Weighted clusters for the spin-1/2 J–Q model on the deltoidal trihexagonal lattice with centred squares, J = (1, 0.5, 0.5, 0.6, 0.2), Q = 1

Spins 1/2 sit on the infinite deltoidal trihexagonal lattice with centred squares. Its 2D cell has twelve sites (A, B1 to B3, C1, C2, D1 to D6), and B1(−1,1) is B1 shifted by (−1,1) cells. Each cell's 36 bonds form five symmetry classes:
class 1, J₁ = 1: A–B1, A–B1(−1,1), A–B2, A–B2(0,1), A–B3, A–B3(−1,0) (making a connected net)
class 2, J₂ = 0.5: B1–C1, B1–C2, B2–C1, B2–C2(−1,0), B3–C1(0,1), B3–C2 (making a connected net)
class 3, J₃ = 0.5: B1–D1, B1–D2, B1–D3, B1–D5, B2–D1, B2–D2(−1,0), B2–D4(−1,0), B2–D6(0,−1), B3–D3(0,1), B3–D4, B3–D5, B3–D6 (spokes, making a connected net)
class 4, J₄ = 0.6: C1–D1, C1–D3, C1–D6(0,−1), C2–D2, C2–D4, C2–D5 (spokes, making three-arm stars)
class 5, J₅ = 0.2: A–D1, A–D2(−1,1), A–D3(−1,1), A–D4(−1,0), A–D5, A–D6 (spokes, making six-arm stars)
H = Σ J Sᵢ·Sⱼ − Q Σ R counts each bond once, with Q = 1 and ħ = 1. Each cell has a term R on the rings A–B1(−1,1)–C1(−1,1)–B3(−1,0), A–B1(−1,1)–C2(−1,1)–B2(0,1), A–B1–C1–B2, A–B1–C2–B3, A–B2–C2(−1,0)–B3(−1,0) and A–B2(0,1)–C1(0,1)–B3. On a ring 1–2–3–4, R = Π₁₂Π₃₄ + Π₁₄Π₂₃, with the singlet projector Πᵢⱼ = 1/4 − Sᵢ·Sⱼ. Bound the ground-state energy per site, e.

Bounds are rounded outwards (lower ones down, upper ones up). Unless stated otherwise, gaps and percentages come from the printed numbers.

Let c₁, c₂, c₃, c₄, c₅ be the means of ⟨S·S⟩ over each class and r that of ⟨R⟩ over the rings. Then e = 0.5 c₁ + 0.25 c₂ + 0.5 c₃ + 0.3 c₄ + 0.1 c₅ − 0.5 r. One bond has S·S = −3/4, 1/4 at total spin 0, 1, with levels −0.75, 0.25 in class 1; −0.375, 0.125 in classes 2 and 3; −0.45, 0.15 in class 4; −0.15, 0.05 in class 5. R lies between 0 and 3/2. Term by term, e ≥ −(1/2) × 0.75 − (3/2) × 0.375 − (1/2) × 0.45 − (1/2) × 0.15 − (1/2) × 1.5 = −1.9875.

Any state bounds e from above. These repeat a unit along the given cell vectors, perhaps with commuting or disjoint gates on top, so that interval arithmetic can evaluate them on the infinite lattice.
optimized unit | repeated by | e ≤
twelve unentangled spins | (1,0) (0,1) | −0.4659
one 12-site cluster | (1,0) (0,1) | −0.5767
one 16-site, one 4-site and four 1-site clusters joined by three 4-site gates | (1,0) (1,−2) | −0.6064

For Anderson's cluster bound, spread one cell's total couplings, 6 for c₁, 3 for c₂, 6 for c₃, 3.6 for c₄, 1.2 for c₅ and −6 for r, over the matching terms in a cluster, to make an operator W. Averaged over its symmetry copies, ⟨W⟩ = 12e in the ground state, so e ≥ λ/12 for its lowest eigenvalue λ. The weights can be tuned, and other terms added with weights that cancel over equivalent places, since neither changes that average. These are six of 47 clusters tried with tuned weights, each the best trade-off of bound and simplicity in its size range, except V, picked as a weaker contrast:
I, D1 with its four neighbours and two further sites: D1, C1, A, B1, B2, A(0,−1), A(1,−1)
II, a class-2 bond with seven of its ten neighbours: B1, C1, C2, D1, D3, B2, B3(0,−1), A, A(1,−1)
III, a class-1 hexagon with five of its 34 neighbours: A, B1, A(1,−1), B2(1,0), A(1,0), B3, C2, D4, D2, D5, C1
IV, a class-1 bond with eleven of its 16 neighbours: A, B1, A(1,−1), D1, D5, C1, C2, B2, B3, D2, D3, B2(0,1), B3(−1,0)
V, C1 with its six neighbours and six further sites: C1, D1, D3, D6(0,−1), B1, B2, B3(0,−1), A, A(0,−1), A(1,−1), C2, C2(−1,0), C2(0,−1)
VI, a class-1 bond with twelve of its 16 neighbours: A, B1, A(1,−1), D1, D5, C1, C2, B2, B3, B1(−1,1), D2, D3, B2(0,1), B3(−1,0)

The table has certified lower bounds on e, with the number of free weights in brackets. The gap is from a row's best bound to the best trial state's energy, relative to 0.5439, that state's depth below the infinite-temperature energy −0.0625.
cluster | sites | bonds by class | equal weights | tuned weights | added pair terms | added four-site terms | gap | seconds
I | 7 | 4+2+2+1+1 | −1.0150 | −0.8972 (1) | −0.8884 (3) | −0.8843 (9) | 51% | 0.1
II | 9 | 4+4+4+2+2 | −0.9805 | −0.7956 (4) | −0.7906 (6) | −0.7709 (27) | 30% | 0.7
III | 11 | 6+4+6+3+3 | −0.8392 | −0.7777 (9) | −0.7674 (18) | not run | 30% | 0.6
IV | 13 | 6+4+6+4+4 | −0.9256 | −0.7499 (8) | −0.7432 (17) | not run | 25% | 4
V | 13 | 6+6+6+3+3 | −0.8205 | −0.7639 (1) | −0.7583 (2) | −0.7485 (5) | 26% | 2
VI | 14 | 7+4+6+4+4 | −0.9163 | −0.7357 (9) | −0.7233 (23) | not run | 21% | 7
On VI, tuned weights close 58% of the gap from −0.9163 and added pair terms 4.0%.

Number the sites of VI from 1 to 14. Each row's terms share its weight evenly.
for | terms | equal weight | mean in a ground state of that W | tuned weight
c₁ | 1–2 | 6/7 | −0.595 | −0.3
c₁ | 1–8, 1–9 | 12/7 | −0.235 | −1.8
c₁ | 1–10 | 6/7 | −0.115 | 1.7
c₁ | 1–13, 1–14 | 12/7 | −0.115 | 3.3
c₁ | 2–3 | 6/7 | 0.006 | 3.1
c₂ | 2–6, 2–7 | 1.5 | −0.237 | 5.4
c₂ | 6–8, 7–9 | 1.5 | −0.678 | −2.4
c₃ | 2–4, 2–5 | 2 | −0.112 | 2.7
c₃ | 2–11, 2–12 | 2 | −0.055 | 2.4
c₃ | 4–8, 5–9 | 2 | −0.063 | 0.9
c₄ | 4–6, 5–7 | 1.8 | 0.054 | 1.9
c₄ | 6–12, 7–11 | 1.8 | −0.037 | 1.7
c₅ | 1–4, 1–5 | 0.6 | 0.108 | 1.2
c₅ | 3–11, 3–12 | 0.6 | −0.490 | 0
r | 1–2–6–8, 1–2–7–9 | −6 | 1.293 | −6
Equal weights let c₁ be −0.595 on 1–2 but 0.006 on the equivalent 2–3. Tuning gives these two terms the weights −0.30 and 3.1, and both means become −0.298 in a mixture of the tuned W's lowest states. For total Sᶻ = 0, 1, 2, 3, 4, W's lowest levels are −8.8292, −8.8292, −8.8290, −8.8146, −8.5829, and no other sector goes below the least of them. With these rounded weights, interval Cholesky factorization proves W ≥ −8.8293, so e ≥ −0.7358. The table's −0.7357 comes from a separate certificate, with the weights tuned to seven decimals.

That optimum still tells apart operators that the lattice makes equivalent. Added terms equalize the sets (a), (b) and (c) in turn, each the best of up to four tried, using six of the 14 further free weights.
set | added terms | mean just before its turn | weight
(a) | S·S on 2–13, 2–14 | 0.157 | −1.14
(a) | S·S on 8–9 | 0.184 | 0.1
(a) | S·S on 8–10, 9–10 | 0.214 | 0.56
(a) | S·S on 13–14 | 0.250 | 0.48
(b) | S·S on 2–8, 2–9 | 0.175 | −1.31
(b) | S·S on 8–14, 9–13 | 0.189 | 0.4
(b) | S·S on 10–13, 10–14 | 0.221 | 0.91
(c) | S·S on 2–10 | 0.133 | −0.56
(c) | S·S on 8–13, 9–14 | 0.206 | 0.56
The 15 earlier weights are now −0.68, −1.74, 1.85, 3.74, 2.83, 5.93, −2.93, 3.03, 2.49, 0.48, 1.87, 1.73, 1.12, 0.08, −6. With this rounding, W ≥ −8.6867, so e ≥ −0.7239, a gain of 0.0119. With unrounded weights, the three steps bring 69%, 13% and 18% of the gain. The table's −0.7233 comes from a separate certificate, with all 23 free weights tuned to seven decimals.

The best lower bound is the table's entry for VI with added pair terms, whose certificate isn't printed. So −0.7233 ≤ e ≤ −0.6064, which is 0.1405 to 0.2574 below the unentangled state's −0.4659.
uncertified mean | optimum of cluster VI | best trial state | difference × coefficient in e
c₁ | −0.2883 | −0.2941 | −0.0029
c₂ | −0.3628 | −0.2988 | 0.0160
c₃ | −0.0603 | −0.1546 | −0.0472
c₄ | −0.1096 | 0.0428 | 0.0457
c₅ | 0.0499 | 0.1358 | 0.0086
r | 0.8607 | 0.6677 | 0.0965
The last column adds up to 0.1167, which differs from cluster VI's gap of 0.1169 owing to rounding.

Retuning cluster IV, without added terms, at other values of Q gives these bounds, beside some of its uncertified means:
Q | e ≥ | r
0.25 | −0.4446 | 0.52
0.5 | −0.5324 | 0.81
0.75 | −0.6387 | 0.87
1.25 | −0.8635 | 0.91
1.5 | −0.9783 | 0.92
2 | −1.2099 | 0.93
Used as a trial state at another Q, the original ground state has energy e + (−0.5 r)(Q − 1), which can't be below that row's bound. Since e ≤ −0.6064, Q = 2 gives r ≤ (−1.2099 + 0.6064)/(−0.5) ≤ 1.207 and Q = 0.25 gives r ≥ (−0.4446 + 0.6064)/0.375 ≥ 0.431.